Ternary alloy on the lattice of A15 chains: how to share the energy among clusters

The infinite lattice of A15 chains has sites (0,2,−1), (2,−1,0), (2,1,0), (0,2,1), (−1,0,2), (1,0,2), repeated with periods (4,0,0), (0,4,0) and (0,0,4), with metric R² = x² + y² + z². Each site holds an atom X, Y or Z. An X or Y has the energy −μ, and a pair of them has V, labelled by its symmetry class and species. Z has no energy.

class | R² | example | pairs per site
1 | 4 | (2,−1,0) to (2,1,0) | 1
2 | 6 | (2,1,0) to (0,2,1) | 4

Bound the ground-state energy per site, E₀, for (V₁_XX, V₁_YY, V₁_XY, V₂_XX, V₂_YY, V₂_XY, μ_X, μ_Y) = (4, 3, −1, 1, 2, 1, 7, 1), (−10, 10, 8, 7, 2, 3, 14, 26) and (5, −4, −1, 1, 1, −3, 3, 4).

With θ and P the fractions of sites and of ordered pairs that hold those species, the energy per site is E = V₁_XX P₁_XX + V₁_YY P₁_YY + 2V₁_XY P₁_XY + 4V₂_XX P₂_XX + 4V₂_YY P₂_YY + 8V₂_XY P₂_XY − μ_X θ_X − μ_Y θ_Y. If a cluster's energy ε averages to E over its symmetry images, then E₀ ≥ min ε. Equal shares divide each coefficient by the number of such terms in the cluster. Optimized shares, from a linear program, move weight between terms that are congruent under the lattice's symmetries. Consistent marginals also allow differences of congruent products that are not in H, which average to zero too. Every bound is checked exactly on all states. The clusters need not be nested, and a site's letter also stands for its value.

sites | cluster | terms in θ_X, θ_Y, P₁_XX, P₁_YY, P₁_XY, P₂_XX, P₂_YY, P₂_XY | states up to symmetry
4 | a (2,−1,0), b (2,1,0), c (1,0,2), d (3,0,2) | 4, 4, 2, 2, 4, 4, 4, 8 | 21
5 | a (−2,1,0), b (2,1,0), c (−2,3,0), d (2,3,0), e (0,2,1) | 5, 5, 2, 2, 4, 4, 4, 8 | 81
6 | a (0,2,−1), b (−2,1,0), c (2,1,0), d (−2,3,0), e (2,3,0), f (0,2,1) | 6, 6, 3, 3, 6, 8, 8, 16 | 162
8 | a (0,2,−1), b (4,2,−1), c (−2,1,0), d (2,1,0), e (−2,3,0), f (2,3,0), g (0,2,1), k (4,2,1) | 8, 8, 4, 4, 8, 12, 12, 24 | 1035

The 4-site cluster can be checked by hand. The table below lists its states up to symmetry, with their sums of the terms in θ_X, θ_Y, P₁_XX, P₁_YY, P₁_XY, P₂_XX, P₂_YY, P₂_XY, and their energies.
For (4, 3, −1, 1, 2, 1, 7, 1), equal shares for (θ_X, θ_Y, P₁_XX, P₁_YY, P₁_XY, P₂_XX, P₂_YY, P₂_XY) are (−7/4, −1/4, 2, 3/2, −1/2, 1, 2, 1), which gives ε₁ ≥ −5/2.
For (−10, 10, 8, 7, 2, 3, 14, 26), equal shares are (−7/2, −13/2, −5, 5, 4, 7, 2, 3), which gives ε₂ ≥ −25/2.
For (5, −4, −1, 1, 1, −3, 3, 4), equal shares are (−3/4, −1, 5/2, −2, −1/2, 1, 1, −3), which gives ε₃ ≥ −15.

abcd | sums of its terms | 4ε₁ | 2ε₂ | 4ε₃
ZZZZ | 0, 0, 0, 0, 0, 0, 0, 0 | 0 | 0 | 0
ZZZX | 1, 0, 0, 0, 0, 0, 0, 0 | −7 | −7 | −3
ZZZY | 0, 1, 0, 0, 0, 0, 0, 0 | −1 | −13 | −4
ZZXX | 2, 0, 1, 0, 0, 0, 0, 0 | −6 | −24 | 4
ZZXY | 1, 1, 0, 0, 1, 0, 0, 0 | −10 | −12 | −9
ZZYY | 0, 2, 0, 1, 0, 0, 0, 0 | 4 | −16 | −16
ZXZX | 2, 0, 0, 0, 0, 1, 0, 0 | −10 | 0 | −2
ZXZY | 1, 1, 0, 0, 0, 0, 0, 1 | −4 | −14 | −19
ZXXX | 3, 0, 1, 0, 0, 2, 0, 0 | −5 | −3 | 9
ZXXY | 2, 1, 0, 0, 1, 1, 0, 1 | −9 | 1 | −20
ZXYY | 1, 2, 0, 1, 0, 0, 0, 2 | 5 | −11 | −43
ZYZY | 0, 2, 0, 0, 0, 0, 1, 0 | 6 | −22 | −4
ZYXX | 2, 1, 1, 0, 0, 0, 0, 2 | 1 | −25 | −24
ZYXY | 1, 2, 0, 0, 1, 0, 1, 1 | 1 | −15 | −21
ZYYY | 0, 3, 0, 1, 0, 0, 2, 0 | 19 | −21 | −12
XXXX | 4, 0, 2, 0, 0, 4, 0, 0 | 4 | 8 | 24
XXXY | 3, 1, 1, 0, 1, 2, 0, 2 | 0 | 4 | −21
XXYY | 2, 2, 1, 1, 0, 0, 0, 4 | 14 | −16 | −60
XYXY | 2, 2, 0, 0, 2, 1, 1, 2 | 0 | 6 | −34
XYYY | 1, 3, 0, 1, 1, 0, 2, 2 | 18 | −8 | −41
YYYY | 0, 4, 0, 2, 0, 0, 4, 0 | 40 | −16 | −16

For (4, 3, −1, 1, 2, 1, 7, 1), take species X where x − y − z ≡ 3 mod 4; otherwise species Z (6-site cell). Its moments (θ_X, θ_Y, P₁_XX, P₁_YY, P₁_XY, P₂_XX, P₂_YY, P₂_XY) are (1/2, 0, 0, 0, 0, 1/4, 0, 0), so E₀ ≤ −5/2. The table gives a lowest state of each cluster under equal shares, and its lower bounds. Gaps, in brackets, are relative to the ordering energy (a uniformly random configuration’s energy minus this one’s), 1/9 + 5/2 = 47/18. Consistent marginals gain nothing over optimized shares on these clusters. An entry “same” repeats the bound to its left.

sites | lowest state | equal | optimized
4 | ZZXY | −5/2 | same
5 | XXYYZ | −21/5 (65%) | −13/5 (3.8%)
6 | ZXXYYZ | −10/3 (32%) | −5/2
8 | ZZXXYYZX | −65/24 (8.0%) | −5/2

So E₀ = −5/2. On 5 sites equal shares pick XXYYZ, which, averaged over the cluster's symmetries, gives ⟨aʸ⟩ = 1/2 but ⟨eʸ⟩ = 0 (aˣ is 1 if a holds X, and otherwise 0), although these are congruent.

For (−10, 10, 8, 7, 2, 3, 14, 26), take species Y where y − z ≡ 3 mod 4; species X for 2; otherwise species Z (6-site cell). Its moments are (1/3, 1/3, 1/3, 0, 0, 0, 1/12, 1/6), so E₀ ≤ −12. Gaps, in brackets, are relative to the ordering energy, −44/9 + 12 = 64/9. Consistent marginals gain nothing over optimized shares on these clusters.

sites | lowest state | equal | optimized
4 | ZYXX | −25/2 (7.0%) | same
5 | XXXXZ | −106/5 (129%) | −25/2 (7.0%)
6 | ZXXXXZ | −16 (56%) | −25/2 (7.0%)
8 | ZXXZXYYX | −83/6 (26%) | −25/2 (7.0%)

So −25/2 ≤ E₀ ≤ −12. On 5 sites equal shares pick XXXXZ, which gives ⟨aˣ⟩ = 1 but ⟨eˣ⟩ = 0.

For (5, −4, −1, 1, 1, −3, 3, 4), take species X where 2x + y + z ≡ 1, 3 mod 8; otherwise species Y (12-site cell). Its moments are (1/3, 2/3, 1/6, 1/2, 1/6, 0, 1/3, 1/3), so E₀ ≤ −71/6. Gaps, in brackets, are relative to the ordering energy, −38/9 + 71/6 = 137/18. Consistent marginals gain nothing over optimized shares on these clusters.

sites | lowest state | equal | optimized
4 | XXYY | −15 (42%) | same
5 | YYYYX | −99/5 (105%) | −15 (42%)
6 | XYYYYX | −50/3 (64%) | −15 (42%)
8 | XXYYYYXX | −15 (42%) | same

So −15 ≤ E₀ ≤ −71/6. On 5 sites equal shares pick YYYYX, which gives ⟨aʸeˣ⟩ = 1 but ⟨aˣeʸ⟩ = 0.

The linear programs for the two largest clusters took 0.07 s on 6 sites and 0.5 s on 8 sites.